Casimir inequalities for a spin-1 Heisenberg strip with three sites, one square and six pentagons per cell

Each cell n ∈ ℤ has spins aₙ, bₙ and cₙ of length 1 (ħ = 1), and

H = Σₙ [−4 (aₙ·bₙ + aₙ·bₙ₊₁ + cₙ·cₙ₊₁) + 3 (bₙ·aₙ₊₁ + bₙ·cₙ₊₁ + cₙ·aₙ₊₂)].

Bound the ground-state energy per cell, e, in exact rationals by adding angular momenta.

Bounds and percentage ranges are rounded outwards (lower ends down, upper ends up), but a fraction's decimal after ≈ is rounded to the nearest. The gap and percentages come from the printed bounds.

Averaged over n, let x = ⟨aₙ·bₙ⟩, y = ⟨aₙ·bₙ₊₁⟩, z = ⟨bₙ·aₙ₊₁⟩, u = ⟨bₙ·cₙ₊₁ + cₙ·aₙ₊₂⟩/2 and v = ⟨cₙ·cₙ₊₁⟩, so that e = −4x − 4y + 3z + 6u − 4v. A block here is two groups of spins, with one coupling inside each and one between them. The pairs in a group of total length A add up to [A(A + 1) − Σs(s + 1)]/2, and groups of lengths A ≥ B have a scalar product in [−B(A + 1), AB]. A block's lowest level, averaged over its images under the lattice's symmetries, is a linear inequality on the means, and a linear program combines these.

Single bonds give x ≤ 1, y ≤ 1, z ≥ −2, u ≥ −2 and v ≤ 1, so e ≥ −4 − 4 − 6 − 12 − 4 = −30.

Blocks of three spins:
- b₁·(a₂ + c₂) ≥ −1×(2 + 1), so z + u ≥ −3 (the last optimum had −4).
- c₂·(b₁ + a₄) ≥ −1×(2 + 1), so u ≥ −3/2 (was −2).
Then e = −4x − 4y + 3(z + u) + 3u − 4v ≥ −4 − 4 − 9 − 9/2 − 4 = −51/2 = −25.5. An optimal point is x = 1, y = 1, z = −3/2, u = −3/2, v = 1. Such blocks of four, five or six gain nothing in x, y, z, u and v alone.

Bring in the uncoupled p = ⟨aₙ·aₙ₊₁ + bₙ·bₙ₊₁⟩/2, which must cancel in the end:
- With b₁ + b₂ of length 0, 1 or 2, −2 a₁·(b₁ + b₂) + b₁·b₂ is at least 0 − 2 = −2, −2 − 1 = −3 or −4 + 1 = −3, so −2x − 2y + p ≥ −3.
- With b₁ + a₂ of length 0, 1 or 2, −a₁·(b₁ + a₂) + b₁·a₂ is at least 0 − 2 = −2, −1 − 1 = −2 or −2 + 1 = −1, so −x + z − p ≥ −2.
Then e = (4/3)(−2x − 2y + p) + (4/3)(−x + z − p) − (4/3)y + (5/3)(z + u) + (13/3)u − 4v ≥ −4 − 8/3 − 4/3 − 5 − 13/2 − 4 = −47/2 = −23.5. An optimal point is x = 1/2, y = 1, z = −3/2, u = −3/2, v = 1, p = 0.

Bring in the uncoupled q = ⟨aₙ·cₙ + cₙ·bₙ₊₁⟩/2 and r = ⟨cₙ·cₙ₊₂⟩, which must cancel in the end:
- With a₂ + c₂ of length 0, 1 or 2, 2 b₁·(a₂ + c₂) + a₂·c₂ is at least 0 − 2 = −2, −4 − 1 = −5 or −6 + 1 = −5, so 2z + 2u + q ≥ −5.
- With c₁ + c₃ and b₂ + a₃ of lengths (0, 0), (0, 1), (0, 2), (1, 0), (1, 1), (1, 2), (2, 0), (2, 1) or (2, 2), 2 (c₁ + c₃)·(b₂ + a₃) + c₁·c₃ + 3 b₂·a₃ is at least −8, −5, 1, −7, −8, −4, −5, −8 or −8, so 3z + 4u + 4q + r ≥ −8.
- With b₂ + c₃ of length 0, 1 or 2, −c₁·(b₂ + c₃) + b₂·c₃ is at least 0 − 2 = −2, −1 − 1 = −2 or −2 + 1 = −1, so u − q − r ≥ −2.
- With c₁ + c₃ of length 0, 1 or 2, −2 c₂·(c₁ + c₃) + c₁·c₃ is at least 0 − 2 = −2, −2 − 1 = −3 or −4 + 1 = −3, so −4v + r ≥ −3.
Then e = (4/3)(−2x − 2y + p) + (4/3)(−x + z − p) − (4/3)y + (2/3)(2z + 2u + q) + (1/9)(3z + 4u + 4q + r) + (28/9)u + (10/9)(u − q − r) + (−4v + r) ≥ −4 − 8/3 − 4/3 − 10/3 − 8/9 − 14/3 − 20/9 − 3 = −199/9 ≈ −22.1111. An optimal point is x = 11/18, y = 1, z = −7/6, u = −3/2, v = 19/24, p = 2/9, q = 1/3, r = 1/6.

All two-group blocks of up to six among nine consecutive spins (ordered a₁, b₁, c₁, a₂, …), with 16 unknowns, give e ≥ −1541/72 ≈ −21.4028 from 13 inequalities, a separate certificate that is not printed. The uncoupled p, q and r were picked with hindsight, by trying subsets of the means in this program's certificate.

From above, take products of blocks in which two groups at full length are coupled to their least total spin. The projection theorem gives the moments, and a bond between blocks has their product. Periods of 1, 2 and 3 cells were searched.
- Single spins, repeated every cell: point a₁, b₁ up and c₁ down. Then x = 1, y = 1, z = 1, u = −1 and v = 1, so e ≤ −15.
- Pairs: nothing lower was found.
- Up to four spins: nothing lower was found.

Numerically, locally translation-invariant density matrices on 7 spins certify e ≥ −19.178 (0.3 s for the best cluster tried), and a matrix-product state of bond dimension 32 certifies e ≤ −16.953 (4 s). The gap between the rational bounds −1541/72 (from all two-group blocks) and −15 is 6.40, about 38% of |e| ≈ 16.953. By the numerical bounds, the rational lower bound's own error is 34 to 70% of that gap.

The matrix-product state has x = 0.5108, y = 0.8484, z = −0.6846, u = −1.1379, v = 0.6589, p = 0.1928, q = 0.0745 and r = 0.3423 (uncertified). Its excess over −199/9, which includes its own error, is the sum of each inequality's slack times its multiplier:

inequality | slack | multiplier | product
−2x − 2y + p ≥ −3 | 0.4744 | 4/3 | 0.6325
−x + z − p ≥ −2 | 0.6118 | 4/3 | 0.8157
y ≤ 1 | 0.1516 | 4/3 | 0.2021
2z + 2u + q ≥ −5 | 1.4295 | 2/3 | 0.9530
3z + 4u + 4q + r ≥ −8 | 2.0349 | 1/9 | 0.2261
u ≥ −3/2 | 0.3621 | 28/9 | 1.1265
u − q − r ≥ −2 | 0.4453 | 10/9 | 0.4948
−4v + r ≥ −3 | 0.7067 | 1 | 0.7067

These products, from the rounded means, add up to 5.1574.